Temple's inequality by Wick ordering in three dimensions

(a) A particle in three dimensions has H = −∇² + V with V = x⁴/10 + x²z²/5 + y⁴/10 + y²z²/4 + z⁴/10 + x² + y² + z² (ħ²/2m = 1). E₀ is its lowest energy. Enclose E₀ from the mean and variance of H in a Gaussian.
(b) As in (a), with V = x⁴/10 + x²z²/5 + y⁴/5 + y²z²/4 + z⁴/10 + x² + y² + z².
(c) As in (a), with V = x⁴/10 + x²z²/5 + y⁴ + y²z²/4 + z⁴/10 + x² + y² + z².

Bounds are rounded outwards (lower ones down, upper ones up), and energy variances are rounded up. Gaps and percentages come from the rounded numbers as printed.

(a) The ground state is unchanged by every reversal of coordinates that keeps V; let E₁ be the next such level. With V₀ = 25x²/16 + 25y²/16 + 25z²/16,
  V − V₀ = (1/10)(x² + z² − 45/16)² + (1/10)(y² − 45/16)² + y²z²/4 − 405/256
V₀'s first such excited state is the one that grows as x² times its Gaussian, at 5/4 + 5/4 + 5/4 + 5/2 + 5/2 = 35/4, so E₁ ≥ 35/4 − 405/256 > 71/10 = ρ. If E₁ ≥ ρ, then (H − E₀)(H − ρ) ≥ 0, so a state of mean energy η < ρ and variance σ² gives Temple's bounds η − σ²/(ρ − η) ≤ E₀ ≤ η.

If a Gaussian φ² gives x the variance α, the Wick powers :x²: = x² − α, :x³: = x³ − 3αx and :x⁴: = x⁴ − 6αx² + 3α² are orthogonal, with ⟨(:xⁿ:)²⟩ = n!αⁿ. Mixed powers are their products. In them, the constant term of Hφ/φ is η and the rest gives σ².

Take φ = e^(−3x²/5 − 3y²/5 − 3z²/5), with variances (5/12, 5/12, 5/12). Then
  Hφ/φ = x⁴/10 + x²z²/5 + y⁴/10 + y²z²/4 + z⁴/10 − 11x²/25 − 11y²/25 − 11z²/25 + 18/5
    = (1/10):x⁴: + (1/5):x²z²: + (1/10):y⁴: + (1/4):y²z²: + (1/10):z⁴: − (8/75):x²: − (103/1200):y²: − (1/400):z²: + 1051/320
  σ² = (1/10)²(625/864) + (1/5)²(625/5184) + (1/10)²(625/864) + (1/4)²(625/5184) + (1/10)²(625/864) + (8/75)²(25/72) + (103/1200)²(25/72) + (1/400)²(25/72) ≤ 0.0406
with 19% of that from :y²z²:. So η = 1051/320 and E₀ ≥ 1051/320 − 0.0406/(71/10 − 1051/320) > 3.2737.

So 3.2737 ≤ E₀ ≤ 3.2844, a gap of 0.33% of the zero-point energy. Numerically (uncertified) E₀ ≈ 3.27965. On the same scale the lower bound misses it by 0.18%, and the upper by 0.14%.

(b) With V₀ = 25x²/16 + 25y²/16 + 25z²/16,
  V − V₀ = (1/10)(x² + z² − 45/16)² + (1/5)(y² − 45/32)² + y²z²/4 − 1215/1024
V₀'s first such excited state is the one that grows as x² times its Gaussian, at 5/4 + 5/4 + 5/4 + 5/2 + 5/2 = 35/4, so E₁ ≥ 35/4 − 1215/1024 > 15/2 = ρ.

Take φ = e^(−7x²/12 − 5y²/8 − 5z²/8), with variances (3/7, 2/5, 2/5). Then
  Hφ/φ = x⁴/10 + x²z²/5 + y⁴/5 + y²z²/4 + z⁴/10 − 13x²/36 − 9y²/16 − 9z²/16 + 11/3
    = (1/10):x⁴: + (1/5):x²z²: + (1/5):y⁴: + (1/4):y²z²: + (1/10):z⁴: − (151/6300):x²: + (7/400):y²: − (383/2800):z²: + 61286/18375
  σ² = (1/10)²(1944/2401) + (1/5)²(144/1225) + (1/5)²(384/625) + (1/4)²(64/625) + (1/10)²(384/625) + (151/6300)²(18/49) + (7/400)²(8/25) + (383/2800)²(8/25) ≤ 0.0563
with 44% of that from :y⁴:. So η = 61286/18375 and E₀ ≥ 61286/18375 − 0.0563/(15/2 − 61286/18375) > 3.3217.

So 3.3217 ≤ E₀ ≤ 3.3353, a gap of 0.41% of the zero-point energy. Numerically (uncertified) E₀ ≈ 3.32951. On the same scale the lower bound misses it by 0.23%, and the upper by 0.17%.

(c) With V₀ = 16x²/9 + 16y²/9 + 16z²/9,
  V − V₀ = (1/10)(x² + z² − 35/9)² + (y² − 7/18)² + y²z²/4 − 539/324
V₀'s first such excited state is the one that grows as x² times its Gaussian, at 4/3 + 4/3 + 4/3 + 8/3 + 8/3 = 28/3, so E₁ ≥ 28/3 − 539/324 > 38/5 = ρ.

Take φ = e^(−x²/2 − y² − z²/2), with variances (1/2, 1/4, 1/2). Then
  Hφ/φ = x⁴/10 + x²z²/5 + y⁴ + y²z²/4 + z⁴/10 − 3y² + 4
    = (1/10):x⁴: + (1/5):x²z²: + :y⁴: + (1/4):y²z²: + (1/10):z⁴: + (2/5):x²: − (11/8):y²: + (37/80):z²: + 587/160
  σ² = (1/10)²(3/2) + (1/5)²(1/4) + (3/32) + (1/4)²(1/16) + (1/10)²(3/2) + (2/5)²(1/2) + (11/8)²(1/8) + (37/80)²(1/2) ≤ 0.561
with 42% of that from :y²:. So η = 587/160 and E₀ ≥ 587/160 − 0.561/(38/5 − 587/160) > 3.526.

Take φ = e^(−3x²/5 − 9y²/10 − 3z²/5), with variances (5/12, 5/18, 5/12). Then
  Hφ/φ = x⁴/10 + x²z²/5 + y⁴ + y²z²/4 + z⁴/10 − 11x²/25 − 56y²/25 − 11z²/25 + 21/5
    = (1/10):x⁴: + (1/5):x²z²: + :y⁴: + (1/4):y²z²: + (1/10):z⁴: − (8/75):x²: − (563/1200):y²: − (67/1800):z²: + 1733/480
  σ² = (1/10)²(625/864) + (1/5)²(625/5184) + (625/4374) + (1/4)²(625/11664) + (1/10)²(625/864) + (8/75)²(25/72) + (563/1200)²(25/162) + (67/1800)²(25/72) ≤ 0.204
with 70% of that from :y⁴:. So η = 1733/480 and E₀ ≥ 1733/480 − 0.204/(38/5 − 1733/480) > 3.559.

So 3.559 ≤ E₀ ≤ 3.611, a gap of 1.4% of the zero-point energy. Numerically (uncertified) E₀ ≈ 3.5931. On the same scale the lower bounds 3.526 and 3.559 miss it by 1.9% and 0.95%, and the upper bounds 3.669 and 3.611 by 2.1% and 0.50%.